Particular solutions in a notched heptagon

The vertices are A(0, 0), B(4, 0), C(6, 2), D(3, 2), E(4, 3), F(2, 3) and G(0, 1), anticlockwise. Enclose the lowest eigenvalues of the continuum −∇² with hard walls.

Bounds are rounded outwards (lower ones down, upper ones up), and the relative error ε is rounded up.

In polar coordinates about a corner, with θ = 0 on the next side and continuous across the polygon, write [ν] = J_ν(1.54r) sin νθ. If ν is a multiple of 180°/angle, this vanishes on both adjacent sides. The sum u of the terms below solves −∇²u = 1.54²u exactly, and is fitted to be small on the walls. Every fit starts from an accurate finite-element estimate of the level.

corner | angle | terms | r, θ at (2.2, 1.2) | value there
A | 90° | −0.39[2] + 1.1[4] | 2.506, 28.6° | 0.1301
B | 135° | 0.02[4/3] − 2.37[8/3] + 1.53[4] | 2.163, 101.3° | 1.2014
C | 45° | −2.09[4] | 3.883, 11.9° | −0.5553
D | 315° | 1.11[4/7] − 0.54[8/7] − 0.3[12/7] − 0.22[16/7] + 0.28[20/7] + 0.67[24/7] | 1.131, 180.0° | 0.8157
E | 45° | −2.02[4] | 2.546, 45.0° | 0
F | 135° | 0.57[4/3] − 0.54[8/3] | 1.811, 51.3° | 0.1343
G | 135° | 0.32[4/3] + 1.96[8/3] | 2.209, 95.2° | −0.7245

side | u at its midpoint, corner by corner | proved bound on its size along the side
AB | −0.374 − 0.234 + 0.566 − 0.236 + 0.260 = −0.018 | 0.030
BC | −0.031 − 0.053 − 0.380 − 0.059 + 0.519 = −0.004 | 0.030
CD | 0.063 − 0.747 − 0.038 + 0.214 + 0.498 = −0.010 | 0.022
DE | 0.2830 − 0.8190 + 0.4008 + 0.2398 − 0.1070 = −0.0024 | 0.0054
EF | 0.121 − 0.711 + 0.769 − 0.015 − 0.156 = 0.008 | 0.030
FG | −0.352 + 0.736 + 0.384 − 0.743 = 0.025 | 0.049
GA | 0.183 + 0.465 − 0.404 − 0.140 − 0.066 = 0.038 | 0.041

On the disc of radius 1.1 about (2.2, 1.2), the angular mean of u is 1.002 J₀(1.54r), whose square integrates to 1.002²π×1.1²(J₀² + J₁²), with J₀ = 0.401 and J₁ = 0.577 at the rim. So ‖u‖ ≥ 1.37. Then ε = (wall maximum)√area/‖u‖ ≤ 0.049√11.5/1.37 ≤ 0.13, and Moler–Payne puts a level between 1.54²/(1 ± ε), in [2.09, 2.73]. It is λ₁, since finite elements prove λ₂ ≥ 4.21. Longer sums, with the wavenumber refitted, give:

terms | relative error ε | lower | upper | time
24 | 0.017 | 2.336 | 2.418 | 0.4 s
32 | 0.0033 | 2.368 | 2.385 | 0.6 s
40 | 0.00050 | 2.3753 | 2.3778 | 0.6 s
48 | 9.2×10⁻⁵ | 2.37630 | 2.37675 | 0.6 s

With one corner left out and all 40 terms placed at the others, ε is useless without D (ν = 4/7), 0.028 without B (ν = 4/3), 0.022 without F (ν = 4/3), 0.012 without G (ν = 4/3), 0.00043 without C (ν = 4), 0.00043 without E (ν = 4) and 0.00038 without A (ν = 2).

Higher levels are enclosed in the same way, and numbered by finite-element bounds on their neighbours.

level | the one before ≤ | the next ≥ | ε, 48 terms | enclosure
2 | 2.38 | 5.84 | 6.4×10⁻⁵ | 4.25489 to 4.25544
3 | 4.26 | 6.96 | 0.00042 | 5.9477 to 5.9528
4 | 5.96 | 9.21 | 0.00012 | 7.0623 to 7.0640